Boundary terms in a cluster bound for the spinless t–V model on a chain with four-rings, hexagons and five sites per cell at n = 1/2

Spinless fermions move on an infinite one-dimensional lattice with sites A, B, C, D and E in each cell. Each cell's bonds, with the far end's cell offset in brackets, are of four types:
  α: A–B, B–C
  β: A–D, C–D
  γ: D–E, E–D(1)
  δ: B–A(1), C–B(1)
Coordination numbers are 3 for A and C, 4 for B and D, and 2 for E.

  H = Σ_bonds [−t T_ij + V q_i q_j],

with T_ij = c†_i c_j + h.c. and q_i = n_i − ½. Here t = 1 and V = 6. There are n = 1/2 fermions per site, or 5/2 per cell, and e is the ground-state energy per site.

Take the cluster A0 B0 C0 D0 E0 A1 B1, with sites numbered 1 to 7 in that order. Sites are named by position, so B1 is site B of cell 1. Which equalities between the means of equivalent operators raise its lower bound on e most, starting from equal weights?

Bounds are rounded outwards (lower ones down, upper ones up). Gaps and percentages come from the printed numbers.

Averaging a ground state over the lattice's symmetries keeps its energy and gives equivalent terms equal means. The equivalent sites are A ~ C. So if a cluster operator h has the same total coefficient, for each type of term, as one cell of H, then 5e = ⟨h⟩, which is at least the lowest level λ of h over all sectors of particle number. Particle–hole symmetry makes a chemical potential unnecessary. A cluster's means refer to the lowest state of h, or to a mixture if there are several. The cluster has the bonds α 12 23 67, β 14 34, γ 45, δ 26 37. Equal weights give
  h = −(2/3)(T_12 + T_23 + T_67) − (T_14 + T_26 + T_34 + T_37) − 2 T_45 + 4(q_1 q_2 + q_2 q_3 + q_6 q_7) + 6(q_1 q_4 + q_2 q_6 + q_3 q_4 + q_3 q_7) + 12 q_4 q_5,
and e ≥ −2.6466. The largest sector has 35 states. Some of the means that should agree are (uncertified)
  T_12 0.177, T_23 0.097, T_67 0.183;
  T_14 0.156, T_34 0.120.

Upper bounds come from trial states. Uncorrelated sites, filled at random, have energy 0. A Hartree–Fock state with about equal densities on equivalent sites gives e ≤ −1.9395. A matrix-product state of bond dimension 16 gives e ≤ −1.9514. Large domains of trial states with densities 2/5 and 3/5 give e ≤ −2.5110. A gap is the distance from a lower bound to −2.5110, relative to the energy 2.5110 gained over the uncorrelated sites.

If operators F and G are equivalent in the lattice, a multiple of F − G may be added to h, and the best one forces ⟨F⟩ = ⟨G⟩. For the five types of operator whose means disagree most, among simple ones on up to three orbitals, imposing just the most violated relation gives
  T_67 − T_23, with mean 0.086: e ≥ −2.6452;
  T_14 − T_34, with mean 0.036: e ≥ −2.6462;
  q_7 T_35 − q_2 T_56, with mean 0.0177: e ≥ −2.6433;
  q_2 T_35 − q_7 T_56, with mean 0.017: e ≥ −2.6435;
  q_3 T_56 − q_6 T_35, with mean 0.016: e ≥ −2.6420.
Each step below makes such trials and keeps the best, reoptimizing all coefficients. An arrow is a translation, and ~ another symmetry.
step | F | G | their sites | ⟨F⟩, ⟨G⟩ before | both after | lower bound | its rise as a share of the starting gap
1 | q_3 T_56 | q_6 T_35 | C0 E0 A1 ~ A1 C0 E0 | 0.001, −0.015 | −0.007 | −2.6420 | 3.4%
2 | T_14 | T_34 | A0 D0 ~ C0 D0 | 0.156, 0.077 | 0.105 | −2.6395 | 1.8%
3 | q_2 q_3 | q_1 q_2 | B0 C0 ~ A0 B0 | −0.217, −0.232 | −0.223 | −2.6318 | 5.7%
4 | T_26 | T_37 | B0 A1 ~ C0 B1 | 0.367, 0.276 | 0.317 | −2.6295 | 1.7%
5 | q_3 q_4 | q_1 q_4 | C0 D0 ~ A0 D0 | −0.192, −0.200 | −0.195 | −2.6274 | 1.5%
6 | q_7 T_35 | q_2 T_56 | B1 C0 E0 ~ B0 E0 A1 | 0.016, 0.006 | 0.012 | −2.6257 | 1.3%
7 | T_57 | T_25 | E0 B1 ~ B0 E0 | −0.004, −0.031 | −0.021 | −2.6241 | 1.2%
8 | q_3 q_5 | q_5 q_6 | C0 E0 ~ E0 A1 | 0.195, 0.190 | 0.195 | −2.6213 | 2.1%
9 | q_2 q_6 | q_3 q_7 | B0 A1 ~ C0 B1 | −0.240, −0.244 | −0.242 | −2.6190 | 1.7%
10 | T_12 | T_23 | A0 B0 ~ B0 C0 | 0.130, 0.121 | 0.127 | −2.6190 | 0%

At step 3 the largest mismatch, 0.091 between T_67 and T_23, would have gained 0.0015, against 0.0077 for the one kept. Steps 1, 6, 7 and 8 bring in operators that h did not contain. Rounded to three decimals, the final certificate adds to h
  −0.367(q_3 T_56 − q_6 T_35) + 0.398(T_14 − T_34) + 3.689(q_2 q_3 − q_1 q_2) − 0.008(T_26 − T_37) + 4.685(q_3 q_4 − q_1 q_4) + 7.032(q_7 T_35 − q_2 T_56) + 0.654(T_57 − T_25) + 5.466(q_3 q_5 − q_5 q_6) + 6.241(q_2 q_6 − q_3 q_7) + 0.029(T_12 − T_23).
With 0, 1, 2, … fermions the lowest levels are about 12.00, −3.47, −12.05, −13.095, −13.095, −12.05, −3.47, 12.00. The proved minimum gives e ≥ −13.0947/5 ≥ −2.6190.

Optimizing the weights of H's terms imposes 8 relations and gives −2.6289. Whole families add to that:
family | more relations | lower bound | share of that gap closed
+ q_k T_ij | 6 | −2.6193 | 8.1%
+ q_i q_j | 2 | −2.6273 | 1.4%
+ T_ij | 1 | −2.6287 | 0.2%
+ the families on up to two orbitals together | 3 | −2.6273 | 1.4%
+ the families on up to three orbitals together | 9 | −2.6176 | 10%
The single families' largest mismatches at the optimized weights are q_7 T_35 0.020 against q_2 T_56 0.0004; q_3 q_5 0.195 against q_5 q_6 0.191; T_25 −0.013 against T_57 −0.037.
The last row took 0.2 s from a warm start, and the ten chosen relations reach 95% of its gain over their starting point.

The gap 0.1066 of the best bound splits among the terms of H by the difference of their uncertified means:
term | coefficient per site | mean in the bound | in the best trial state | part of the gap
T_ij on α bonds | −0.4 | 0.12062 | 0.12709 | −0.0026
q_i q_j on α bonds | 2.4 | −0.22954 | −0.23949 | −0.0239
T_ij on β bonds | −0.4 | 0.08842 | 0.12739 | −0.0156
q_i q_j on β bonds | 2.4 | −0.19573 | −0.23717 | −0.0995
T_ij on γ bonds | −0.4 | 0.57057 | 0.16116 | 0.1638
q_i q_j on γ bonds | 2.4 | −0.24649 | −0.23926 | 0.0174
T_ij on δ bonds | −0.4 | 0.27877 | 0.12880 | 0.0600
q_i q_j on δ bonds | 2.4 | −0.24250 | −0.23961 | 0.0069
These approximate parts add up to 0.1065.

Result: −2.6176 ≤ e ≤ −2.5110, a gap of 4.2%. The lower bound comes from adding the families on up to three orbitals together, by a separate certificate that is not shown. The best single-domain mean-field energy found, −1.9395, is too high by 0.5715 to 0.6781.